Particular solutions in a convex quadrilateral

The vertices are A(0, 0), B(2, 0), C(4, 3) and D(0, 1), anticlockwise. Enclose the lowest eigenvalues of the continuum −∇² with hard walls.

Bounds are rounded outwards (lower ones down, upper ones up), and the relative error ε is rounded up.

In polar coordinates about a corner, with θ = 0 on the next side and continuous across the polygon, write [ν] = J_ν(2.33r) sin νθ. If ν is a multiple of 180°/angle, this vanishes on both adjacent sides. The sum u of the terms below solves −∇²u = 2.33²u exactly, and is fitted to be small on the walls. Every fit starts from an accurate finite-element estimate of the level.

corner | angle | terms | r, θ at (1.4, 0.8) | value there
A | 90° | −2.35[2] − 2.06[4] + 0.88[6] | 1.612, 29.7° | −1.28490
B | 123.69° | 1.74[1.455] − 0.96[2.911] + 0.29[4.366] + 1.74[5.821] − 0.49[7.276] | 1.000, 70.6° | 0.97751
C | 29.74° | none | 3.406, 13.7° | 0
D | 116.57° | 1.47[1.544] − 2.41[3.088] + 0.35[4.633] + 1.59[6.177] + 2.6[7.721] | 1.414, 81.9° | 1.30686

side | u at its midpoint, corner by corner | proved bound on its size along the side
AB | 0.0060 | 0.015
BC | 0.526 − 0.527 = −0.001 | 0.022
CD | 0.461 − 0.483 = −0.022 | 0.039
DA | 0.0084 | 0.0088

On the disc of radius 0.8 about (1.4, 0.8), the angular mean of u is 0.999 J₀(2.33r), whose square integrates to 0.999²π×0.8²(J₀² + J₁²), with J₀ = 0.303 and J₁ = 0.582 at the rim. So ‖u‖ ≥ 0.929. Then ε = (wall maximum)√area/‖u‖ ≤ 0.039√5/0.929 ≤ 0.094, and Moler–Payne puts a level between 2.33²/(1 ± ε), in [4.96, 6.00]. It is λ₁, since finite elements prove λ₂ ≥ 9.40. Longer sums, with the wavenumber refitted, give:

terms | relative error ε | lower | upper | time
16 | 0.020 | 5.34 | 5.57 | 0.1 s
24 | 0.00022 | 5.4627 | 5.4652 | 0.2 s
32 | 3.9×10⁻⁵ | 5.46370 | 5.46414 | 0.2 s
40 | 6.1×10⁻⁶ | 5.463884 | 5.463951 | 0.2 s
48 | 8.0×10⁻⁷ | 5.4639129 | 5.4639218 | 0.2 s

With one corner left out and all 32 terms placed at the others, ε is 0.018 without B (ν = 1.455), 0.0073 without A (ν = 2), 0.0070 without D (ν = 1.544) and 2.7×10⁻⁵ without C (ν = 6.051).

Higher levels are enclosed in the same way, and numbered by finite-element bounds on their neighbours.

level | the one before ≤ | the next ≥ | ε, 48 terms | enclosure
2 | 5.47 | 13.4 | 1.4×10⁻⁵ | 9.47503 to 9.47531
3 | 9.48 | 17.5 | 0.00012 | 13.5606 to 13.5640
4 | 13.6 | 18.9 | 0.00033 | 17.772 to 17.784